Heat-bath dynamics of a binary source with two bits of memory

A doubly infinite stationary sequence of bits continues with a 1 after 00, 01, 10 and 11 with probabilities 1/4, 1/4, 1/4 and 3/4. At rate 1 each site is redrawn given all the others. Bound the generator's gap Δ in equilibrium.

All bounds are rounded outwards (lower ones down, upper ones up). The percentage width comes from the printed bounds, as does the percentage after “at least”, which is rounded down.

Minus the generator is H = Σhᵢ, with projectors hᵢ = 1 − (conditional average over site i). In each context, with a dot for that site, the odds of 0:1 are
3:1 in 00·00 00·01 01·10 10·00 10·01
9:1 in 00·10 01·00 01·01 10·10
1:1 in 00·11 10·11 11·00 11·01
1:3 in 01·11 11·10
1:27 in 11·11

Path coupling gives Δ ≥ κ if a one-site difference between two copies always heals faster, by κ, than it spreads. It spreads to a neighbour at the difference of that neighbour's two flip rates. The worst contexts, one for each net rate:
context | healing rate | spreading rates at offsets −2,−1,1,2 | net
0011·1111 | 1 | 2/5, 13/20, 13/28, 3/14 | −51/70
0011·1010 | 1 | 2/5, 13/20, 1/4, 1/2 | −4/5
0111·1110 | 1 | 1/2, 13/28, 13/28, 1/2 | −13/14
0011·1110 | 1 | 2/5, 13/20, 13/28, 1/2 | −71/70
0011·1100 | 1 | 2/5, 13/20, 13/20, 2/5 | −11/10
So it fails.

H² is H plus anticommutators, and only nearby ones can be negative. They obey {hᵢ,hⱼ} ≥ −c(hᵢ + hⱼ), with c the largest canonical correlation below 1 between the two sites, given the rest. The leading cases at each distance, one for each nonzero value:
context | joint weights | c²
00··00 | [[27,9], [9,1]] | 54²/(36·10·36·10) = 9/400
00··10 | [[9,1], [3,1]] | 6²/(10·4·12·2) = 3/80
00··11 | [[3,3], [1,3]] | 6²/(6·4·4·6) = 1/16
01··10 | [[9,1], [1,3]] | 26²/(10·4·10·4) = 169/400
01··11 | [[9,9], [1,27]] | 234²/(18·28·10·36) = 169/560
11··11 | [[1,1], [1,27]] | 26²/(2·28·2·28) = 169/784
00·1·00 | [[9,1], [1,1]] | 8²/(10·2·10·2) = 4/25
00·1·10 | [[9,3], [1,3]] | 24²/(12·4·10·6) = 1/5
00·1·11 | [[9,27], [1,27]] | 216²/(36·28·10·54) = 3/35
01·1·10 | [[3,1], [1,3]] | 8²/(4·4·4·4) = 1/4
01·1·11 | [[3,9], [1,27]] | 72²/(12·28·4·36) = 3/28
11·1·11 | [[1,3], [3,81]] | 72²/(4·84·4·84) = 9/196
So c ≤ 0.65 and 1/2 at distances 1 and 2: H² ≥ (1 − 2Σc)H has coefficient −13/10 and fails.

The transfer matrix on 00, 01, 10, 11 is [[3,1,0,0], [0,0,3,1], [3,1,0,0], [0,0,1,3]]/4. From x(x − 1)(8x² − 4x − 1) = 0 its top eigenvalue is 1, with left vector (3, 1, 1, 1) and right (1, 1, 1, 1). So P(000) = 3/8, P(001) = 1/8, P(010) = 1/8, P(011) = 1/24, P(100) = 1/8, P(101) = 1/24, P(110) = 1/24, P(111) = 1/8.

Upper bounds. A test function Σₓe^(ikx)uₓ gives Δ ≤ f/S, its Dirichlet form over its variance, per site. Below, [w] is 1 where the string w occurs and 0 elsewhere. For u = [11] at k = 0, f sums probability × rate × |change|² over one direction of each move that contributes: 0(1→0)10 1/96 × 9/10 × 1; 0(1→0)11 1/32 × 1/2 × 1; 01(1→0)0 1/96 × 9/10 × 1; 01(1→0)10 1/128 × 3/4 × 4; 01(1→0)11 3/128 × 1/4 × 4; 11(1→0)0 1/32 × 1/2 × 1; 11(1→0)10 3/128 × 1/4 × 4; 11(1→0)11 9/128 × 1/28 × 4. S is the Fourier sum of the covariances at all distances. The best few distinct bounds from each length of string, with k the best multiple of π/2 or π/3 for each u:
u | mean | covariance at distance 0, 1, … | k | S | f | Δ ≤
[0] | 2/3 | 2/9, 1/18, 1/18 | 0 | 2/3 | 367/2240 | 0.246
[00] | 1/2 | 1/4, 1/8, 1/32 | 0 | 3/4 | 17/40 | 17/30
[11] | 1/6 | 5/36, 7/72, 19/288 | 0 | 3/4 | 73/560 | 73/420
[000] | 3/8 | 15/64, 9/64, 9/128 | 0 | 51/64 | 843/1280 | 281/340
[111] | 1/8 | 7/64, 5/64, 7/128 | 0 | 39/64 | 191/1792 | 0.175
[1111] | 3/32 | 87/1024, 63/1024, 45/1024, 63/2048 | 0 | 501/1024 | 0.0932 | 0.191
Optimizing u on 3, 4, 5, 7, 9 sites (4, 8, 16, 64, 256 parameters, 0.4 s) gives Δ ≤ 0.152, 0.146, 0.144, 0.142, 0.142 at k = 0.

Lower bounds. Let εₘ be the least nonzero level of m consecutive terms with the worst fixed boundary. Terms more than 2 apart commute, so their products are ≥ 0, and ‖h‖ ≤ 1. Squaring the block and adding its translates, as Knabe did, then gives Δ ≥ (mεₘ − 2²)/(m − 2), which no length below makes positive. A semidefinite program also finds a γ for which H² − γH splits into positive m-term pieces and positive distant products, so Δ ≥ γ.
m | largest matrix | εₘ ≥ | that boundary | unknowns in the program | γ | seconds
3 | 8 | 0.3266 | 01…11 | 96 | 0.0585 | 0.06
4 | 16 | 0.2578 | 01…11 | 448 | 0.0828 | 0.1
5 | 32 | 0.2171 | 11…11 | 1920 | 0.0966 | 2
6 | 64 | 0.1852 | 11…11 | 7936 | 0.107 | 59
7 | 128 | 0.1652 | 11…11 | – | not run | 0.1
8 | 256 | 0.1523 | 11…11 | – | not run | 0.5

So 0.107 ≤ Δ ≤ 0.142, a width of 25% of the upper bound. The level ε₈ exceeds Δ by at least 7.2%.